Delsarte–Yudin and Cohn–Woo three-point bounds for 98 particles on the sphere S¹¹ with the inverse-cube repulsion 1/r³

N = 98 classical particles lie on the unit sphere in ℝ¹², and r is the chord between two. The energy E sums 1/r³ over all 4753 pairs, and E₀ is its minimum.

Bounds are rounded outwards (lower ones down, upper ones up). The percentages that pairs and triples leave or close come from the printed bounds, and shares of the slack are rounded so that they add up.

With t = x·y = 1 − r²/2, a pair has f(t) = 1/(2 − 2t)^(3/2). The zonal polynomials of S¹¹ are P₁ = t, P₂ = (12t² − 1)/11, P₃ = (14t³ − 3t)/11, P₄ = (224t⁴ − 84t² + 3)/143, P₅ = (288t⁵ − 160t³ + 15t)/143, … By the addition theorem, each structure factor S_k = 1 + (1/49) Σ_pairs P_k(t) is a sum of squares. For h = Σ c_k P_k,
E = 4802 c₀ − 49 h(1) + Σ_pairs (f − h) + 49 Σ_(k≥1) c_k S_k,
so E₀ ≥ 4802 c₀ − 49 h(1) if h ≤ f and c₁, c₂, … ≥ 0.

Where should h touch f? The uniform moments are ⟨t^j⟩ = 0, 1/12, 0, 1/56, 0, … If S₁ to S_m vanished, a particle's 97 partners would have Σ t^j = 98⟨t^j⟩ − 1 = −1, 43/6, −1, 3/4, −1, … up to j = m. Rule m, the Gauss or Radau quadrature for these sums, puts w partners at each root t of a polynomial. As f's derivatives are nonnegative, its Hermite interpolant there is an h ≤ f. Each has c_k ≥ 0, and proves E₀ ≥ 49 Σ w f. The last column is the rule's own 1 + Σ w P_(m+1)(t), which no real configuration can make negative. All entries are calculated from the unrounded t and w.
m | polynomial | t (w) | f(t) | lower bound | S_(m+1)
1 | 97t + 1 | −0.010 (97) | 0.3482 | 1654 | −7.8
2 | (t + 1)(576t − 37) | −1 (6.79), 0.064 (90.21) | 0.1250, 0.3906 | 1767 | −7.3
3 | 510t² + 66t − 37 | −0.342 (38.98), 0.212 (58.02) | 0.2275, 0.5057 | 1872.34 | −0.16
4 | (t + 1)(518t² + 58t − 37) | −1 (0.15), −0.329 (40.04), 0.217 (56.8) | 0.1250, 0.2308, 0.5104 | 1874.20 | 1.4
At m = 5, 56t³ + 462t² + 54t − 33 has a root outside (−1, 1). Rule 4 has S₆ = 1.8, S₇ = 0.53, S₈ = 0.90, S₉ = 0.98, S₁₀ = 1.2, and nothing negative up to k = 18, so by duality those degrees add nothing.

For an explicit h of degree 4, round the nodes to −1, −0.3, −0.3, 0.2, 0.2 (doubled where h is tangent). Calculated unrounded and shown to 5 decimals, f's divided differences are
order 0: 0.125, 0.23853, 0.23853, 0.49411, 0.49411
order 1: 0.16218, 0.27523, 0.51116, 0.92645
order 2: 0.16149, 0.47186, 0.83059
order 3: 0.25864, 0.71745
order 4: 0.38234
h = 0.125 + 0.16218(t + 1) + 0.16149(t + 1)(t + 0.3) + 0.25864(t + 1)(t + 0.3)² + 0.38234(t + 1)(t + 0.3)²(t − 0.2)
= 0.35203 + 0.53223t + 0.71678t² + 0.79392t³ + 0.38234t⁴
= 0.41859 + 0.70236 P₁ + 0.78848 P₂ + 0.6238 P₃ + 0.24408 P₄.
Here f − h = (t + 1)(t + 0.3)²(t − 0.2)² f⁽⁵⁾(ξ)/120 ≥ 0, h(1) = 2.7773 and E₀ ≥ 1873.9.

Could real particles follow rule 4? Call its shells A, B, C. The polynomials ℓ_a = Σ ℓ_ak P_k that are 1 on shell a and 0 on the others are 0.0146 + 0.1371 P₁ + 1.1225 P₂, 0.365 − 2.1367 P₁ − 2.5017 P₂, 0.6204 + 1.9995 P₁ + 1.3791 P₂. Sums of their products would be uniform averages, so a pair in shell c, at t, would carry 98 Σ ℓ_ak ℓ_bk P_k(t)/n_k − ℓ_a(1)δ_bc − ℓ_b(1)δ_ac triangles with the other sides a and b, where n_k = 1, 12, 77 counts harmonics. The table uses the unrounded t and ℓ, and takes each triangle on one of its sides.
ab on c | Gram determinant | count
AA on A | −4 | −1.077
AB on A | −1.766 | 3.613
AC on A | −0.613 | −3.381
BB on A | −0.433 | −16.262
BC on A | −0.013 | 52.692
CC on A | −0.188 | 7.492
BB on B | 0.604 | 9.551
BC on B | 0.783 | 29.555
CC on B | 0.766 | 27.045
CC on C | 0.879 | 36.717
The count is negative for AA on A, AC on A and BB on A. The count is positive, although a negative determinant forbids the triangle, for AB on A, BC on A and CC on A.

For three distinct particles x, y, z let u = x·y, v = x·z, p = y·z − uv and q = (1 − u²)(1 − v²). The zonal polynomials of the azimuths about x become Q₀ = 1, Q₁ = p, Q₂ = (11p² − q)/10, Q₃ = (13p³ − 3pq)/10, Q₄ = (65p⁴ − 26p²q + q²)/40, Q₅ = (17p⁵ − 10p³q + pq²)/8, … Averaged over triples, M_k[i, j] = 96⟨u^i v^j Q_k⟩ + ⟨u^(i+j) (1 − u²)^k⟩ is positive semidefinite, by the same addition theorem, and the Gram determinant requires q ≥ p². A semidefinite program adds this up to total degree D, and interval arithmetic verifies its bound.
D | moments | nearest shells t (w) with w > 0.06, uncertified | lower bound | seconds
8 | 40 | −1 (0.1), −0.73 (0.1), −0.33 (40), 0.22 (56.8) | 1874.39 | 0.9
10 | 66 | −0.8 (0.3), −0.34 (31.8), −0.26 (8.6), 0.22 (56.3) | 1874.71 | 0.5
12 | 101 | −0.87 (0.1), −0.46 (6.3), −0.3 (34.3), 0.02 (1.5), 0.22 (54.8) | 1875.08 | 2.8
14 | 146 | −0.51 (2.7), −0.33 (31.8), −0.2 (6.6), 0.18 (14.9), 0.23 (41) | 1875.21 | 14
16 | 203 | …, −0.4 (15), −0.27 (25.7), 0.07 (1.5), 0.22 (52.6), 0.3 (2.1) | 1875.24 | 43

The best of 898 numerical descents has, numerically, 15 kinds of site, with t from −0.586 to 0.416. Its verified energy gives 1875.24 ≤ E₀ ≤ 1879.71. Random positions average 2071.7, so the correlation energy (the amount that the upper bound saves) is 192.0. Pairs alone leave 2.9% of the correlation energy. Triples close 3.4% of that at D = 8, 9.3% at D = 10, 16.0% at D = 12, 18.3% at D = 14 and 18.9% at D = 16, leaving 2.3%.

At D = 12 the gain over pairs (uncertified) falls to 30% without M₁, 42% without M₂ and 26% without M₃. It stays above 95% without any one of q ≥ p², M₀, M₄ and M₅. These tests don't cover the other constraints. At D = 16, S₁ to S₆ are 0, 0.00013, 0, 0.014, 1.5, 1.6 in the relaxed optimum (where 0 means under 10⁻⁴) and 7.1×10⁻⁷, 0.0058, 0.015, 0.14, 1.5, 1.4 in the trial. On the trial, the certificate's slack comes from M₃ (44%), M₂ (19%), penalized triangles (16%), M₄ (11%) and smaller terms (10%). No pair's slack can exceed the gap, so interval bounds on it show that a ground state has every r ≥ 0.36.